Three qubits on a chain with XY exchange, and two modes with anisotropic coupling

With Pauli matrices X, Y, Z and untruncated oscillators a and b, in units of a's quantum,
H = Z₁ + Z₂ + Z₃ + 0.25(X₁X₂ + Y₁Y₂ + X₂X₃ + Y₂Y₃) + a†a + 0.5b†b + [(0.25(X₁ + X₃) − 0.125i(Y₁ + Y₃) − 0.5X₂ + 0.25iY₂)a† + h.c.] + [(0.6(X₁ − X₂ + X₃) + 0.3i(Y₁ − Y₂ + Y₃))b† + h.c.].
Bound the ground energy E from below, by sums of squares and by constraints on the ground state's moments.

Bounds are rounded outwards (lower ones down, upper ones up). Gaps and percentages come from the printed numbers, unless stated otherwise.

H is real and commutes with Z₁Z₂Z₃(−1)^(a†a + b†b) and the relabelling (3 → 1, 1 → 3). A Ritz state with up to 28 quanta gives E ≤ −8.32435, which is S ≈ 5.32 below the uncoupled level at −3.000. Dropping the squares A†A with A = 0.25(X₁ + X₃) − 0.125i(Y₁ + Y₃) − 0.5X₂ + 0.25iY₂ + a and 0.5A†A with A = 1.2(X₁ − X₂ + X₃) + 0.6i(Y₁ − Y₂ + Y₃) + b leaves −3.16875 + 1.6575(Z₁ + Z₃) + 1.47Z₂ + 1.94(X₁X₂ + X₂X₃) + 0.6725(Y₁Y₂ + Y₂Y₃) − 1.565X₁X₃ − 0.39125Y₁Y₃, so E ≥ −9.9750, a gap of 0.31 S.

Any other squares A†A may be dropped too, if what remains acts on the qubits alone. Letting A combine a, a†, b, b† and qubit operators of the same symmetry gives −8.3900, closing 96% of that gap. Further terms in A, the best pair first, with the runners-up in brackets:
X₁X₃b and X₁X₃b†: −8.3524, 98% closed (in their place, the pair with Z₂b would reach about −8.3572 and that with Z₁Z₃b −8.3788).
Z₂b and Z₂b†: −8.3387, 99% closed (in their place, the pair with (X₁X₂b + X₂X₃b) would reach about −8.3413 and that with X₁Z₂X₃b −8.3432).
(i(X₁Y₂b + Y₂X₃b)) and (i(X₁Y₂b† + Y₂X₃b†)): −8.3318, 99.5% closed (in their place, the pair with (X₁X₂b + X₂X₃b) would reach about −8.3347 and that with (i(Y₁X₂Z₃b + Z₁X₂Y₃b)) −8.3367).

Pruned and rounded, such a certificate is H = R + Σ Qᵢⱼvᵢ†vⱼ, with Q positive semidefinite and given by its lower triangle:
v = (X₁ + X₃, i(Y₁ + Y₃), X₂, iY₂, Z₁X₂ + X₂Z₃, iX₁Y₂X₃, a, b, b†),
Q = [0.92; 0.055, 0.407; −0.469, 0.825, 2.052; −0.394, −0.096, 0.019, 0.308; 0.261, 0.433, 0.744, −0.16, 0.514; 0.212, −0.186, −0.519, −0.103, −0.157, 0.167; 0.25, −0.125, −0.5, 0.25, 0, 0, 1; 0.57, 0.094, −0.152, −0.306, 0.213, 0.121, 0, 0.384; 0.03, −0.206, −0.448, −0.006, −0.213, 0.121, 0, 0, 0.116].
Expanding reproduces H's terms with oscillators, for example:
X₁a: 0.25
iY₁a: 0.125
X₂a: −0.5
iY₂a: −0.25
X₁b: 0.57 + 0.03 = 0.6
iY₁b: −0.094 − 0.206 = −0.3
X₂b: −0.152 − 0.448 = −0.6
iY₂b: 0.306 − 0.006 = 0.3
a†a: 1
b†b: 0.384 + 0.116 = 0.5
What remains is R = −6.325 − 0.378(Z₁ + Z₃) + 1.038Z₂ + 0.322(X₁X₂ + X₂X₃) + 0.442(Y₁Y₂ + Y₂Y₃) − 0.32(Z₁Z₂ + Z₂Z₃) − 1.634X₁X₃ − 0.814Y₁Y₃ − 1.028Z₁Z₃ − 0.522(X₁X₂Z₃ + Z₁X₂X₃) − 1.038X₁Z₂X₃, whose lowest eigenvalue gives E ≥ −8.64. This short version closes 81% of the first gap.

Allowing every A that is linear in the oscillators is the same as minimizing ⟨H⟩ over moments of degree 2 with all ⟨A†A⟩ ≥ 0, and gives −8.3257. An eigenstate also has ⟨[H, O]⟩ = 0, which that optimum violates. Of the most violated cases, these four gain most, with shares from unrounded bounds:
[H, X₁X₂X₃b] = −0.6(X₁X₂ − X₁X₃ + X₂X₃) + 0.3(X₁X₂Z₃ − X₁Z₂X₃ + Z₁X₂X₃) − 0.5X₁X₂X₃b + 2i(X₁X₂Y₃b + X₁Y₂X₃b + Y₁X₂X₃b) + 0.25(X₁X₂Z₃ab − X₁X₂Z₃a†b + Z₁X₂X₃ab − Z₁X₂X₃a†b) − 0.5(X₁Z₂X₃ab − X₁Z₂X₃a†b) − 0.6(X₁X₂Z₃b² − X₁X₂Z₃b†b − X₁Z₂X₃b² + X₁Z₂X₃b†b + Z₁X₂X₃b² − Z₁X₂X₃b†b) has the mean 0.0065. Imposed alone, it closes 1.5% of what is left.
[H, X₁Y₂Y₃b] = −0.3i(X₁Y₂ − X₁Y₃) − 0.6Y₂Y₃ + 0.6i(X₁Y₂Z₃ − X₁Z₂Y₃) + 0.3Z₁Y₂Y₃ − 0.5i(Z₁Y₃b − Z₂Y₃b) − 2i(X₁X₂Y₃b + X₁Y₂X₃b − Y₁Y₂Y₃b) − 0.5X₁Y₂Y₃b + 0.5i(X₁Y₂Z₃ab + X₁Y₂Z₃a†b) − i(X₁Z₂Y₃ab + X₁Z₂Y₃a†b) + 0.25(Z₁Y₂Y₃ab − Z₁Y₂Y₃a†b) + 1.2i(X₁Y₂Z₃b² + X₁Y₂Z₃b†b − X₁Z₂Y₃b² − X₁Z₂Y₃b†b) − 0.6(Z₁Y₂Y₃b² − Z₁Y₂Y₃b†b) has the mean −0.011. Imposed alone, it closes under 1% of what is left.
[H, X₁Z₃b] = −0.6Z₃ − 0.3(X₁X₃ − Z₁Z₃) − 0.6iX₁Y₃ + 0.6X₁X₂Z₃ + 0.3iX₁Y₂Z₃ − 0.5X₁Z₃b + 2iY₁Z₃b − 0.5i(X₁X₂Y₃b − X₁Y₂X₃b + Z₁Y₂Z₃b) − 0.25(X₁X₃ab − X₁X₃a†b − Z₁Z₃ab + Z₁Z₃a†b) − 0.5i(X₁Y₃ab + X₁Y₃a†b) + 0.6(X₁X₃b² − X₁X₃b†b − Z₁Z₃b² + Z₁Z₃b†b) − 1.2i(X₁Y₃b² + X₁Y₃b†b) has the mean 0.0077. Imposed alone, it closes under 1% of what is left.
[H, Y₁X₂Y₃b] = −0.3i(Y₁X₂ + X₂Y₃) + 0.6Y₁Y₃ + 0.6i(Y₁X₂Z₃ + Z₁X₂Y₃) − 0.3Y₁Z₂Y₃ − 0.5i(Y₁Z₂b − Y₁Z₃b − Z₁Y₃b + Z₂Y₃b) − 2i(X₁X₂Y₃b + Y₁X₂X₃b − Y₁Y₂Y₃b) − 0.5Y₁X₂Y₃b + 0.5i(Y₁X₂Z₃ab + Y₁X₂Z₃a†b + Z₁X₂Y₃ab + Z₁X₂Y₃a†b) − 0.5(Y₁Z₂Y₃ab − Y₁Z₂Y₃a†b) + 1.2i(Y₁X₂Z₃b² + Y₁X₂Z₃b†b + Z₁X₂Y₃b² + Z₁X₂Y₃b†b) + 0.6(Y₁Z₂Y₃b² − Y₁Z₂Y₃b†b) has the mean −0.012. Imposed alone, it closes under 1% of what is left.
A ground state has ⟨O†[H, O]⟩ ≥ 0 as well, since O cannot lower its energy. The cases that limit the fourth moments are
O = a²: ⟨0.5(X₁a†²a + X₃a†²a) − 0.25i(Y₁a†²a + Y₃a†²a) − X₂a†²a + 0.5iY₂a†²a + 2a†²a²⟩ ≤ 0.
O = ab: ⟨0.6(X₁a†b†a − X₂a†b†a + X₃a†b†a) + 0.3i(Y₁a†b†a − Y₂a†b†a + Y₃a†b†a) + 0.25(X₁a†b†b + X₃a†b†b) − 0.125i(Y₁a†b†b + Y₃a†b†b) − 0.5X₂a†b†b + 0.25iY₂a†b†b + 1.5a†b†ab⟩ ≤ 0.
O = b²: ⟨1.2(X₁b†²b − X₂b†²b + X₃b†²b) + 0.6i(Y₁b†²b − Y₂b†²b + Y₃b†²b) + b†²b²⟩ ≤ 0.

In the table O runs over the products whose commutator fits the degree, and ⟨Oᵢ†[H, Oⱼ]⟩ is a positive matrix. A row keeps the bound from a subset of its constraints if that came out higher.
constraints | moments | lower bound | gap/S | time
degree 2: squares | 161 | −8.3257 | 2.5e-4 | 80 ms
and [H, O] | 161 | −8.32497 | 1.2e-4 | 90 ms
and O†[H, O] | 161 | −8.32497* | 1.2e-4 | 0.3 s
degree 4: squares alone | 723 | −8.3257 | 2.5e-4 | 2 s
and O†[H, O] for O = a², ab, b² | 723 | −8.32534 | 1.9e-4 | 4 s
and [H, O] | 723 | −8.32483 | 9.0e-5 | 4 s
and O†[H, O] | 723 | −8.32483* | 9.0e-5 | 40 s
*Proved, but the solver was too inaccurate to tell whether these constraints give more.
Squares of degree 4 alone gain nothing, as their quartic terms cannot cancel. The solver's residuals are bounded with the ground state's ‖aᵏψ‖ ≤ 1.5ᵏ and ‖bᵏψ‖ ≤ 5.4ᵏ, which follow from taking those powers for O.

With ⟨H⟩ held below the Ritz bound, the sixth row encloses these moments of the equal mixture of ground states:
moment | first row's optimum (uncertified) | proved
⟨Z₁⟩ | −0.206 | [−0.2059, −0.2053]
⟨Z₂⟩ | −0.178 | [−0.1775, −0.1769]
⟨X₁X₂⟩ | −0.954 | [−0.9546, −0.9542]
⟨Y₁Y₂⟩ | −0.030 | [−0.0297, −0.0294]
⟨X₁a⟩ | −0.950 | [−0.9509, −0.9502]
⟨iY₁a⟩ | −0.009 | [−0.0095, −0.0092]
⟨X₂a⟩ | 0.955 | [0.9550, 0.9558]
⟨iY₂a⟩ | 0.015 | [0.0154, 0.0158]
⟨X₁b⟩ | −3.431 | [−3.435, −3.429]